A sum of squares for two coupled anharmonic coordinates

(a) A particle in two dimensions has H = −∇² + V with V = x⁴ + 4y⁴ + 4x²y + x²/4 (ħ²/2m = 1). E₀ is its lowest energy. Enclose E₀ between a sum of squares and a Gaussian.
(b) As in (a), with V = 4x⁴ + 4y⁴ + 4x²y + x²/4.
(c) As in (a), with V = 9x⁴ + 4y⁴ + 4x²y + x²/4.

Bounds are rounded outwards (lower ones down, upper ones up). Gaps and percentages come from the rounded numbers as printed.

(a) For any real vector field W, H = ΣAᵢ†Aᵢ + U with Aᵢ = ∂ᵢ + Wᵢ and U = V + div W − |W|². So E₀ ≥ min U.

W = (x/2, y/2) has div W = 1 and |W|² = x²/4 + y²/4, so
  U = x⁴ + 4y⁴ + 4x²y − y²/4 + 1
    = (x² − y²/2 + y − 1/2)² + (15/4)(y² + 2y/15 − 11/30)² + (xy + x)² + (14/15)(y + 41/56)² − 57/224
and E₀ ≥ −57/224 > −0.26.

W = (x/2, 3y/2 + 1/2) has div W = 2 and |W|² = x²/4 + 9y²/4 + 3y/2 + 1/4, so
  U = x⁴ + 4y⁴ + 4x²y − 9y²/4 − 3y/2 + 7/4
    = (x² − y²/2 + y − 1/2)² + (15/4)(y² + 2y/15 − 49/90)² + (xy + x)² + (4/15)(y + 1/12)² + 167/432
and E₀ ≥ 167/432 > 0.38.

W = (x/2, x² + 2y) has div W = 5/2 and |W|² = x⁴ + 4x²y + x²/4 + 4y², so
  U = 4y⁴ − 4y² + 5/2
    = 4(y² − 1/2)² + 3/2
and E₀ ≥ 3/2 = 1.5.

Upper bound. Let ψ² be Gaussian with variances (α, β) and mean (0, y₀), so that its kinetic energy is 1/(4α) + 1/(4β). Here ⟨V⟩ = 3α² + 4y₀⁴ + 24y₀²β + 12β² + 4y₀α + α/4. With α = 2/5, β = 1/5 and y₀ = −1/5, E₀ ≤ (5/8 + 5/4) + (12/25 + 424/625 − 8/25 + 1/10) = 14067/5000 < 2.82.

So 1.50 ≤ E₀ ≤ 2.82, a gap of 40% of the zero-point energy (3.30). Numerically (uncertified) E₀ ≈ 2.626. On the same scale the lower bounds −0.26, 0.38 and 1.50 miss it by 87%, 68% and 34%, and the upper by 5.9%.

(b) W = (x, y) has div W = 2 and |W|² = x² + y², so
  U = 4x⁴ + 4y⁴ + 4x²y − 3x²/4 − y² + 2
    = 4(x² − y²/8 + y/4 − 7/32)² + (63/16)(y² + 2y/63 − 71/252)² + (xy + x)² + (47/63)(y + 16/47)² + 265/188
and E₀ ≥ 265/188 > 1.40.

W = (4x/3, 4y/3 + 1/3) has div W = 8/3 and |W|² = 16x²/9 + 16y²/9 + 8y/9 + 1/9, so
  U = 4x⁴ + 4y⁴ + 4x²y − 55x²/36 − 16y²/9 − 8y/9 + 23/9
    = 4(x² − y²/24 + 11y/24 − 61/288)² + (575/144)(y² + 11y/575 − 107/300)² + (1/3)(xy + x/2)² + x²/12 + (91/575)(y − 23/126)² + 4225/2268
and E₀ ≥ 4225/2268 > 1.86.

W = (4x/3, x² + 5y/3) has div W = 3 and |W|² = x⁴ + 10x²y/3 + 16x²/9 + 25y²/9, so
  U = 3x⁴ + 4y⁴ + 2x²y/3 − 55x²/36 − 25y²/9 + 3
    = 3(x² + y/9 − 55/216)² + 4(y² − 59/144)² + (25/54)(y + 11/60)² + 5491/2592
and E₀ ≥ 5491/2592 > 2.11.

Upper bound. Here ⟨V⟩ = 12α² + 4y₀⁴ + 24y₀²β + 12β² + 4y₀α + α/4. With α = 1/5, β = 1/5 and y₀ = 0, E₀ ≤ (5/4 + 5/4) + (12/25 + 12/25 + 1/20) = 351/100 = 3.51.

So 2.11 ≤ E₀ ≤ 3.51, a gap of 41% of the zero-point energy (3.38). Numerically (uncertified) E₀ ≈ 3.357. On the same scale the lower bounds 1.40, 1.86 and 2.11 miss it by 58%, 44% and 37%, and the upper by 4.5%.

(c) W = (3x/2, 3y/2) has div W = 3 and |W|² = 9x²/4 + 9y²/4, so
  U = 9x⁴ + 4y⁴ + 4x²y − 2x² − 9y²/4 + 3
    = 9(x² − y²/18 + y/6 − 5/36)² + (143/36)(y² + 3y/143 − 4/11)² + (xy + x/2)² + x²/4 + (71/286)(y + 273/284)² + 4707/2272
and E₀ ≥ 4707/2272 > 2.07.

W = (2x, 3y/2 + 1/4) has div W = 7/2 and |W|² = 4x² + 9y²/4 + 3y/4 + 1/16, so
  U = 9x⁴ + 4y⁴ + 4x²y − 15x²/4 − 9y²/4 − 3y/4 + 55/16
    = 9(x² + 2y/9 − 5/24)² + 4(y² − 11/32)² + (1/18)(y + 3/4)² + 651/256
and E₀ ≥ 651/256 > 2.54.

Upper bound. Here ⟨V⟩ = 27α² + 4y₀⁴ + 24y₀²β + 12β² + 4y₀α + α/4. With α = 1/6, β = 1/4 and y₀ = −1/20, E₀ ≤ (3/2 + 1) + (3/4 + 30601/40000 − 1/30 + 1/24) < 4.03.

So 2.54 ≤ E₀ ≤ 4.03, a gap of 38% of the zero-point energy (3.90). Numerically (uncertified) E₀ ≈ 3.896. On the same scale the lower bounds 2.07 and 2.54 miss it by 47% and 35%, and the upper by 3.4%.